Sharing the field among bonds: the XYZ model in a field on an open chain of five sites

Each site has a spin ½ with Pauli matrices X, Y, Z, and a string is a product of these. Enclose the lowest eigenvalue E₀ of
  (a) H = −3X₁X₂ − Y₁Y₂ + 2Z₁Z₂ − 3X₂X₃ + Y₂Y₃ − Z₂Z₃ − 3X₃X₄ + Y₃Y₄ − Z₃Z₄ − 3X₄X₅ − Y₄Y₅ + 2Z₄Z₅ − 6Z₁ − 6Z₂ − 6Z₃ − 6Z₄ − 6Z₅
  (b) H = 3X₁X₂ − Y₁Y₂ + 2Z₁Z₂ − 5X₂X₃ − Y₂Y₃ − Z₂Z₃ − 5X₃X₄ − Y₃Y₄ − Z₃Z₄ + 3X₄X₅ + Y₄Y₅ + 2Z₄Z₅ − Z₁ − 4Z₂ − 4Z₃ − 8Z₄ − 8Z₅
  (c) H = −4X₁X₂ − Y₁Y₂ − 5X₂X₃ − 2Y₂Y₃ − Z₂Z₃ − 5X₃X₄ − 2Y₃Y₄ − Z₃Z₄ − 4X₄X₅ − Y₄Y₅ − 2Z₁ − 4Z₂ − 4Z₃ − 4Z₄ − 2Z₅

Bounds are rounded outwards (lower ones down, upper ones up). Percentages come from the rounded numbers as printed.

(a) Giving each term its own lowest eigenvalue, E₀ ≥ −52. On one bond, ZZ = q = ±1 is conserved, so YY = −qXX and the second Z is q times the first. That leaves two anticommuting strings, so xXX + yYY + zZZ with fields −b and −b′ has the lowest level qz − √((x − qy)² + (b + qb′)²), listed below for q = 1 and then −1. Each site's field may be divided among its bonds so as to raise the total. Split H into the left sides of
  −3X₁X₂ − Y₁Y₂ + 2Z₁Z₂ − 6Z₁ − 3Z₂ ≥ min(2 − √(2² + 9²), −2 − √(4² + 3²)) = 2 − √85
  −3X₂X₃ + Y₂Y₃ − Z₂Z₃ − 3Z₂ − 3Z₃ ≥ min(−1 − √(4² + 6²), 1 − √(2² + 0²)) = −1 − 2√13
  −3X₃X₄ + Y₃Y₄ − Z₃Z₄ − 3Z₃ − 3Z₄ ≥ −1 − 2√13
  −3X₄X₅ − Y₄Y₅ + 2Z₄Z₅ − 3Z₄ − 6Z₅ ≥ 2 − √85
So E₀ ≥ 2 − 4√13 − 2√85 ≥ −30.8613.

For an upper bound, take these blocks side by side (unnormalized, with Z = 1 on ↑):
  |↑⟩ on site 1, with ⟨X₁⟩ = ⟨Y₁⟩ = 0, ⟨Z₁⟩ = 1
  6|↑↑↑⟩ + |↑↓↓⟩ + |↓↓↑⟩ on sites 2, 3 and 4, with ⟨X₂⟩ = ⟨Y₂⟩ = ⟨X₄⟩ = ⟨Y₄⟩ = 0, ⟨Z₂⟩ = ⟨Z₄⟩ = ⟨Z₂Z₃⟩ = ⟨Z₃Z₄⟩ = 18/19, ⟨Z₃⟩ = 17/19, ⟨X₂X₃⟩ = ⟨X₃X₄⟩ = 6/19, ⟨Y₂Y₃⟩ = ⟨Y₃Y₄⟩ = −6/19
  |↑⟩ on site 5, with ⟨X₅⟩ = ⟨Y₅⟩ = 0, ⟨Z₅⟩ = 1
A term's mean is the product of its parts' means in the blocks. This gives ⟨H⟩ = 2·(18/19) − 3·(6/19) − 6/19 − 18/19 − 3·(6/19) − 6/19 − 18/19 + 2·(18/19) − 6 − 6·(18/19) − 6·(17/19) − 6·(18/19) − 6 = −558/19 ≤ −29.3684.

Hence −30.8613 ≤ E₀ ≤ −29.3684, a gap of 5.1% of the trial energy's depth below the spectrum's mean (at 0). Numerically (uncertified) E₀ ≈ −29.7428, so the lower bound has 75% of the slack.

(b) Term by term, E₀ ≥ −51. Split H into the left sides of
  3X₁X₂ − Y₁Y₂ + 2Z₁Z₂ − Z₁ − (7/2)Z₂ ≥ min(2 − √(4² + (9/2)²), −2 − √(2² + (5/2)²)) = −2 − √41/2
  −5X₂X₃ − Y₂Y₃ − Z₂Z₃ − (1/2)Z₂ − 4Z₃ ≥ min(−1 − √(4² + (9/2)²), 1 − √(6² + (7/2)²)) = −1 − √145/2
  −5X₃X₄ − Y₃Y₄ − Z₃Z₄ − 5Z₄ ≥ min(−1 − √(4² + 5²), 1 − √(6² + 5²)) = −1 − √41
  3X₄X₅ + Y₄Y₅ + 2Z₄Z₅ − 3Z₄ − 8Z₅ ≥ min(2 − √(2² + 11²), −2 − √(4² + 5²)) = 2 − 5√5
So E₀ ≥ −2 − 5√5 − 3√41/2 − √145/2 ≥ −28.8059.

For an upper bound, start from the state with Z₁ = −1, Z₂ = Z₃ = Z₄ = Z₅ = 1. With c = cos θ and s = sin θ, U = exp(iθG/2) has U†PU = cP + i·sPG if P anticommutes with G. Apply U in turn for
  G = X₃Y₄, c₁ = 12/13, s₁ = −5/13
  G = Y₂X₃, c₂ = 12/13, s₂ = −5/13
  G = Y₁X₂, c₃ = 4/5, s₃ = −3/5
Only products of the fixed strings have nonzero means in the starting state, so ⟨X₁X₂⟩ = s₃ = −3/5, ⟨Y₁Y₂⟩ = c₂s₃ = −36/65, ⟨Z₁Z₂⟩ = −c₂ = −12/13, ⟨X₂X₃⟩ = −s₂ = 5/13, ⟨Y₂Y₃⟩ = c₁s₂c₃ = −48/169, ⟨Z₂Z₃⟩ = c₁c₃ = 48/65, ⟨X₃X₄⟩ = −s₁ = 5/13, ⟨Y₃Y₄⟩ = s₁c₂ = −60/169, ⟨Z₃Z₄⟩ = c₂ = 12/13, ⟨X₄X₅⟩ = ⟨Y₄Y₅⟩ = 0, ⟨Z₄Z₅⟩ = ⟨Z₄⟩ = c₁ = 12/13, ⟨Z₁⟩ = −c₃ = −4/5, ⟨Z₂⟩ = c₂c₃ = 48/65, ⟨Z₃⟩ = c₁c₂ = 144/169, ⟨Z₅⟩ = 1. This gives ⟨H⟩ = 3·(−3/5) + 36/65 + 2·(−12/13) − 5·(5/13) + 48/169 − 48/65 − 5·(5/13) + 60/169 − 12/13 + 2·(12/13) + 4/5 − 4·(48/65) − 4·(144/169) − 8·(12/13) − 8 = −1759/65 ≤ −27.0615.

Hence −28.8059 ≤ E₀ ≤ −27.0615, a gap of 6.4% of the trial energy's depth below the spectrum's mean (at 0). Numerically E₀ ≈ −27.5826, so the lower bound has 70% of the slack.

(c) Term by term, E₀ ≥ −42. Split H into the left sides of
  −4X₁X₂ − Y₁Y₂ − 2Z₁ − 2Z₂ ≥ min(−√(3² + 4²), −√(5² + 0²)) = −5
  −5X₂X₃ − 2Y₂Y₃ − Z₂Z₃ − 2Z₂ − 2Z₃ ≥ min(−1 − √(3² + 4²), 1 − √(7² + 0²)) = −6
  −5X₃X₄ − 2Y₃Y₄ − Z₃Z₄ − 2Z₃ − 2Z₄ ≥ −6
  −4X₄X₅ − Y₄Y₅ − 2Z₄ − 2Z₅ ≥ −5
So E₀ ≥ −22.

Both values of q tie on every bond, as these fields are tuned to make a product state exact. With ⟨Z⟩ = 1/2 and ⟨X⟩ = √3/2 on every site, ⟨H⟩ = −18·(3/4) − 2·(1/4) − 16·(1/2) = −22. The bounds meet, so E₀ = −22.